Random isotopes in a harmonic honeycomb lattice: the zero-point energy

Atoms of mass 1 on the infinite honeycomb lattice have one displacement x each. A site has 3 neighbours. A bond costs ½K(x_i − x_j)², with K = 1. Independently, with probability 2/3, each atom has its mass multiplied by 2.
Bound the quantum ground-state energy per atom, e, with ħ = 1.

Bounds and ranges, including those in percent, are rounded outwards (lower ends down, upper ends up). Gaps and other percentages come from the printed bounds.

Let ξ = 1 or 1/2 be the factor on an atom's inverse mass, so that ξ_k = ⟨ξᵏ⟩ = 2/3, 1/2, 5/12, 3/8, 17/48. With D the force-constant matrix in mass-weighted coordinates, e = ½ tr √D per atom. This is 0.817821 to 0.817855 if every ξ = 1, and 0.578287 to 0.578311 if every ξ = 1/2. It is jointly concave in the ξ's and, as a trace norm, jointly convex in their square roots. By Jensen's inequality, the uniform crystal with ξ = 2/3 gives e ≤ 0.66778, and that with ξ = 0.6476 ≤ ⟨√ξ⟩² gives e ≥ 0.65813. The latter is also the energy of two pure domains, up to rounding.

At most μ₀ = 1 mode per atom can have ω > 0. The moments μ_k = tr Dᵏ per atom are sums over closed walks on the atoms. Staying has the weight 3/m, and stepping along a bond −K/m. Using one atom j times brings a factor ξ_j:
μ₁ = 3ξ₁ = 2
μ₂ = 9ξ₂ + 3ξ₁² = 35/6
μ₃ = 27ξ₃ + 27ξ₁ξ₂ = 81/4
μ₄ = 81ξ₄ + 108ξ₁ξ₃ + 57ξ₂² + 12ξ₁²ξ₂ = 1855/24
μ₅ = 243ξ₅ + 405ξ₁ξ₄ + 450ξ₂ξ₃ + 90ξ₁²ξ₃ + 90ξ₁ξ₂² = 15011/48

Now 2e sums ω over the modes, and μ_k sums ω²ᵏ. By Hölder's inequality, e ≤ ½√(μ₀μ₁) ≤ 0.7072 and e ≥ ½√(μ₁³/μ₂) ≥ 0.5855. Polynomials that are nonnegative for ω ≥ 0 and have no odd power beyond ω, summed over the modes, do better:
(ω − 1)²(ω − 2)²(ω² + 6ω + 11) = ω⁶ − 12ω⁴ + 75ω² − 108ω + 44 ≥ 0, so 216e ≤ 44μ₀ + 75μ₁ − 12μ₂ + μ₃, or e ≤ 0.6679.
ω(ω − 1.5)²(ω − 2)²(244ω³ + 1708ω² + 4309ω + 4116) = 244ω⁸ − 3194ω⁶ + 16155.25ω⁴ − 47655ω² + 37044ω ≥ 0, so 74088e ≥ 47655μ₁ − 16155.25μ₂ + 3194μ₃ − 244μ₄, or e ≥ 0.6329.

Such polynomials with n double roots need the moments up to μ_2n, and the best roots are Gauss nodes. The moments are exact, from an expansion in the fluctuations of ξ with the listed number of terms.
n | μ_2n/μ_(2n−1) | terms | e ≥ | e ≤ | gap/upper bound | seconds from n − 1 to n
2 | 3.82 | 60 | 0.6377 | 0.6677 | 4.5% | 0.002
3 | 4.21 | 274 | 0.6501 | 0.6621 | 1.8% | 0.003
4 | 4.43 | 1154 | 0.6543 | 0.6604 | 0.92% | 0.006
5 | 4.57 | 4670 | 0.6561 | 0.6597 | 0.55% | 0.01
6 | 4.68 | 18406 | 0.65716 | 0.65931 | 0.33% | 0.05
8 | 4.83 | 273066 | 0.65799 | 0.65902 | 0.16% | 1
10 | 4.92 | 3934320 | 0.65834 | 0.65891 | 0.087% | 20
In all, 0.65834 ≤ e ≤ 0.65891.

The random mixture lies 0.02% to 0.12% above two pure domains, so zero-point motion strictly favours demixing. At other probabilities, with n = 9 or the domains for the lower bound:
probability | μ₁ | μ₂ | e ≥ | e ≤ | excess over domains
0.1 | 2.85 | 11.0325 | 0.79386 (domains) | 0.79430 | at most 0.055%
0.25 | 2.625 | 9.609375 | 0.75801 | 0.75866 | 0.005% to 0.096%
0.5 | 2.25 | 7.3125 | 0.69823 | 0.69896 | 0.02% to 0.13%
0.75 | 1.875 | 5.109375 | 0.63817 (domains) | 0.63890 | at most 0.12%
0.9 | 1.65 | 3.8325 | 0.60224 (domains) | 0.60268 | at most 0.073%